Weighted Anderson clusters for a spin-½ Heisenberg strip with five sites, one square and two hexagons per cell

Each cell n ∈ ℤ has spins aₙ, bₙ, cₙ, dₙ and fₙ of length ½ (ħ = 1), and

H = Σₙ [aₙ·bₙ + aₙ·cₙ + aₙ·dₙ + dₙ·aₙ₊₁ + bₙ·fₙ + cₙ·aₙ₊₁ + fₙ·cₙ₊₁].

Bound the ground-state energy per cell, e, by sharing each coupling among its copies in a finite cluster, equally and then optimally.

Gaps and percentage ranges come from the printed, rounded bounds, and the ranges are rounded outwards (lower ends down, upper ends up).

If the translates of K add up to H, then e is at least K's lowest level. All bounds are verified and rounded outwards. On the consecutive sites f₁, a₂, b₂, c₂, d₂, f₂, a₃ (written f₁…a₃), equal shares give

K = a₂·b₂ + a₂·c₂ + a₂·d₂ + d₂·a₃ + b₂·f₂ + c₂·a₃ + f₁·c₂.

The sectors of K begin at −3.0762 for total spin ½ (14 multiplets), −2.145 for 3/2 (14), −0.680 for 5/2 (6) and 1.75 for 7/2 (1). So e ≥ −3.077.

On a₁…c₂, equal shares give

K = (1/2) (a₁·b₁ + a₂·b₂ + a₁·c₁ + a₂·c₂) + a₁·d₁ + d₁·a₂ + b₁·f₁ + c₁·a₂ + f₁·c₂.

The sectors of K begin at −2.814 for total spin 0 (14 multiplets), −2.947 for 1 (28), −1.944 for 2 (20), −0.375 for 3 (7) and 1.75 for 4 (1). So e ≥ −2.947.

The lowest multiplet has ⟨a₁·b₁⟩ = −0.229 and ⟨a₂·b₂⟩ = −0.244; ⟨a₁·c₁⟩ = −0.35 and ⟨a₂·c₂⟩ = −0.20. To first order, moving part of a positive coupling to a copy with a higher mean raises the level. Optimizing and rounding gives

K = 0.5 a₁·b₁ + 0.5 a₂·b₂ + 0.25 a₁·c₁ + 0.75 a₂·c₂ + a₁·d₁ + d₁·a₂ + b₁·f₁ + c₁·a₂ + f₁·c₂.

The sectors of K begin at −2.758 for total spin 0, −2.928 for 1, −2.009 for 2, −0.462 for 3 and 1.75 for 4. So e ≥ −2.928.

Matrix-product states of bond dimension χ give e ≤ −2.095 (χ = 2), −2.434 (χ = 4), −2.529 (χ = 8) and −2.537 (χ = 16 to 48). For 12 of the 30 clusters tried, picked by their results, the table has the lower bound with equal shares, that level's total spin, and the bound with optimized shares. A gap is the distance to −2.537 as a fraction of |e| ≈ 2.537.

cluster | spins | states | equal shares | total spin | gap | optimized | gap | time
f₁…a₃ | 7 | 128 | −3.077 | ½ | 21% | −3.077 | 21% | 0.02 s
a₁…c₂ | 8 | 256 | −2.947 | 1 | 16% | −2.928 | 15% | 0.03 s
b₁…d₂ | 8 | 256 | −2.693 | 2 | 6.1% | −2.693 | 6.1% | 0.01 s
c₁…f₂ | 8 | 256 | −2.941 | 1 | 16% | −2.941 | 16% | 0.01 s
d₁…a₃ | 8 | 256 | −3.009 | 0 | 19% | −3.002 | 18% | 0.02 s
f₁…b₃ | 8 | 256 | −3.177 | 0 | 25% | −3.077 | 21% | 0.03 s
b₁…f₂ | 9 | 512 | −2.710 | 3/2 | 6.8% | −2.670 | 5.2% | 0.03 s
b₁…a₃ | 10 | 1024 | −2.744 | 1 | 8.2% | −2.663 | 5.0% | 0.09 s
c₁…c₃ | 11 | 2048 | −2.800 | 3/2 | 10% | −2.657 | 4.7% | 0.2 s
b₁…c₃ | 12 | 4096 | −2.705 | 2 | 6.6% | −2.621 | 3.3% | 0.2 s
b₁…d₃ | 13 | 8192 | −2.624 | 5/2 | 3.4% | −2.598 | 2.4% | 0.4 s
b₁…f₃ | 14 | 16384 | −2.637 | 2 | 3.9% | −2.592 | 2.2% | 1 s

So −2.592 ≤ e ≤ −2.537. The lower bound comes from the row b₁…f₃, whose shares are listed below. The cluster f₁…b₃, which cuts d₁·a₂, b₁·f₁, c₁·a₂ on the left and a₃·c₃, a₃·d₃, b₃·f₃, f₂·c₃ on the right, leaves an optimized gap of 0.540, which is 3.5 times the 0.156 of b₁…d₂, which cuts a₁·b₁, a₁·c₁, a₁·d₁, f₀·c₁ on the left and d₂·a₃, b₂·f₂, c₂·a₃ on the right.

On b₁…f₃, the rounded shares below, listed from left to right, prove e ≥ −2.592. At the optimum, some state of the lowest level gives all copies of a term one mean. The means are uncertified.

term | copies' means at equal shares | new shares | common mean at the optimum | trial state
aₙ·bₙ | −0.33, −0.25 | 0.6, 0.4 | −0.304 | −0.288
aₙ·cₙ | −0.28, −0.27 | 0.59, 0.41 | −0.295 | −0.309
aₙ·dₙ | −0.33, −0.41 | 0.56, 0.44 | −0.364 | −0.358
dₙ·aₙ₊₁ | −0.37, −0.36 | 0.49, 0.51 | −0.363 | −0.358
bₙ·fₙ | −0.52, −0.36, −0.66 | 0.38, 0.53, 0.09 | −0.521 | −0.525
cₙ·aₙ₊₁ | −0.37, −0.29 | 0.4, 0.6 | −0.317 | −0.297
fₙ·cₙ₊₁ | −0.43, −0.57 | 0.61, 0.39 | −0.426 | −0.402

The classical energy is −1.75, so fluctuations deepen it by 44.9 to 48.2%. Linear spin-wave theory gives −2.4652, above [−2.592, −2.537].

With coupling J on fₙ·cₙ₊₁, the cluster a₁…c₂ has these rounded best shares. The upper bounds use χ ≤ 16.

J | equal-share bound | shares of aₙ·bₙ | aₙ·cₙ | e ≥ | e ≤
0.25 | −2.698 | 0.7, 0.3 | 0.4, 0.6 | −2.683 | −2.325
0.5 | −2.750 | 0.6, 0.4 | 0.3, 0.7 | −2.738 | −2.375
1.5 | −3.229 | 0.4, 0.6 | 0.1, 0.9 | −3.194 | −2.769
2 | −3.553 | 0.5, 0.5 | 0, 1 | −3.501 | −3.051